Charge transfer with three strictly correlated electrons on 9 sites of a triangular lattice

A finite lattice model has three electrons, at most two per site. Along two unit vectors at 60°, the sites are A (4,0), B (2,1), C (3,1), D (0,2), E (1,2), F (2,2), G (3,2), H (0,3), J (1,3):

        A
     B C
  D E F G
   H J

The Coulomb pair energy 60/r is rounded to w = 60, 35, 30, 23, 20, 17, 17 at squared distances r² = 1, 3, 4, 7, 9, 12, 13. A pair on one site has w = 90. For 0 ≤ x ≤ 0.4 the mean occupations are ρ = A 0.1, B x, C 0.1, D 0.4 − x, E 0.3, F 0.1 + x, G 0.2, H 0.3, J 1.5 − x. A plan is a mixture of configurations (lists of occupied sites) with these means, and V(x) is the least mean repulsion of any plan.

The pair energies are
   A  B  C  D  E  F  G  H  J
A 90 35 60 17 23 30 35 17 20
B    90 60 35 60 60 35 30 35
C       90 23 35 60 60 23 30
D          90 60 30 20 60 35
E             90 60 30 60 60
F                90 60 35 60
G                   90 23 35
H                      90 60
J                         90

Lower bounds. For a potential u on the sites, let c be the least of repulsion minus summed u over the 156 configurations. Averaging over a plan gives V(x) ≥ c + Σ u_i ρ_i(x), a line of slope u_B + u_F − u_D − u_J. Each u below is optimal at the stated x, and a configuration that attains c is in brackets.
1. At x = 0, u = (0, 29, 17, 30, 80, 59, 22, 73, 107) has c = 103 − 187 = −84 (AEJ) and Σuρ = 230.4 − 49x, so V ≥ 146.4 − 49x.
2. At x = 0.4, u = (0, 45, 22, 15, 68, 75, 22, 45, 80) has c = 103 − 148 = −45 (AEJ) and Σuρ = 174 + 25x, so V ≥ 129 + 25x.
3. Lines 1 and 2 cross at x ≈ 0.24, where u = (0, 92/3, 62/3, 92/3, 214/3, 188/3, 22, 182/3, 293/3) has c = 103 − 169 = −66 (AEJ) and Σuρ = 211.1 − 35x, so V ≥ 145.1 − 35x.
4. Lines 1 and 3 cross at x ≈ 0.09, where u = (0, 30, 18, 30, 80, 60, 22, 72, 107) has c = 103 − 187 = −84 (AEJ) and Σuρ = 230.3 − 47x, so V ≥ 146.3 − 47x.
5. Lines 2 and 3 cross at x ≈ 0.27, where u = (0, 34, 22, 15, 57, 64, 22, 45, 80) has c = 103 − 137 = −34 (AEJ) and Σuρ = 169.6 + 3x, so V ≥ 135.6 + 3x.

Upper bounds. At both ends, and wherever the highest line changes, a plan attains it:
x = 0: 0.4 DJJ + 0.1 AEJ + 0.1 CHJ + 0.1 EGJ + 0.1 EJJ + 0.1 FHJ + 0.1 GHJ costs 0.4·160 + 0.1·103 + 0.1·113 + 0.1·125 + 0.1·210 + 0.1·155 + 0.1·118 = 146.4.
Lines 1 and 4, x = 0.1/2 = 0.05: 0.35 DJJ + 0.2 EGJ + 0.15 FHJ + 0.1 CHJ + 0.05 AEJ + 0.05 AJJ + 0.05 BHJ + 0.05 EJJ costs 0.35·160 + 0.2·125 + 0.15·155 + 0.1·113 + 0.05·103 + 0.05·130 + 0.05·125 + 0.05·210 = 143.95.
Lines 4 and 3, x = 1.2/12 = 0.1: 0.3 DJJ + 0.2 EGJ + 0.2 FHJ + 0.1 AEJ + 0.1 BJJ + 0.1 CHJ costs 0.3·160 + 0.2·125 + 0.2·155 + 0.1·103 + 0.1·160 + 0.1·113 = 141.6.
Lines 3 and 5, x = 9.5/38 = 0.25: 0.25 BJJ + 0.2 EGJ + 0.2 FHJ + 0.15 DFJ + 0.1 AEJ + 0.1 CHJ costs 0.25·160 + 0.2·125 + 0.2·155 + 0.15·125 + 0.1·103 + 0.1·113 = 136.35.
Lines 5 and 2, x = 6.6/22 = 0.3: 0.2 BJJ + 0.2 EGJ + 0.2 FHJ + 0.1 AFJ + 0.1 BHJ + 0.1 CEJ + 0.1 DFJ costs 0.2·160 + 0.2·125 + 0.2·155 + 0.1·110 + 0.1·125 + 0.1·125 + 0.1·125 = 136.5.
x = 0.4: 0.2 BFJ + 0.2 EGJ + 0.2 FHJ + 0.1 AFJ + 0.1 BHJ + 0.1 BJJ + 0.1 CEJ costs 0.2·155 + 0.2·125 + 0.2·155 + 0.1·110 + 0.1·125 + 0.1·160 + 0.1·125 = 139.
Mixing neighbouring plans attains it in between, so V is exact throughout. Its greatest sag below its end-to-end chord is 5.43, and relative to that the largest gap was 37% with 2 lines and 13% with 3 or 4.

At a kink two potentials are optimal, so their difference stops a combination of counts n from fluctuating:
x | slope | in every optimal plan
0.05 | −49 → −47 | n(BCF) − n(H) = 0
0.1 | −47 → −35 | 4n(CF) + n(BD) − 13n(E) − 14n(J) − 17n(H) = −27, and also n(EHJ) = 2
0.25 | −35 → 3 | 57n(B) + 51n(CF) + 47n(AG) + 4n(E) − 6n(J) = 45, and also n(BCEF) = 1
0.3 | 3 → 25 | n(BEF) = 1
For any bias b between −35 and 3, V(x) − bx is least at x = 0.25.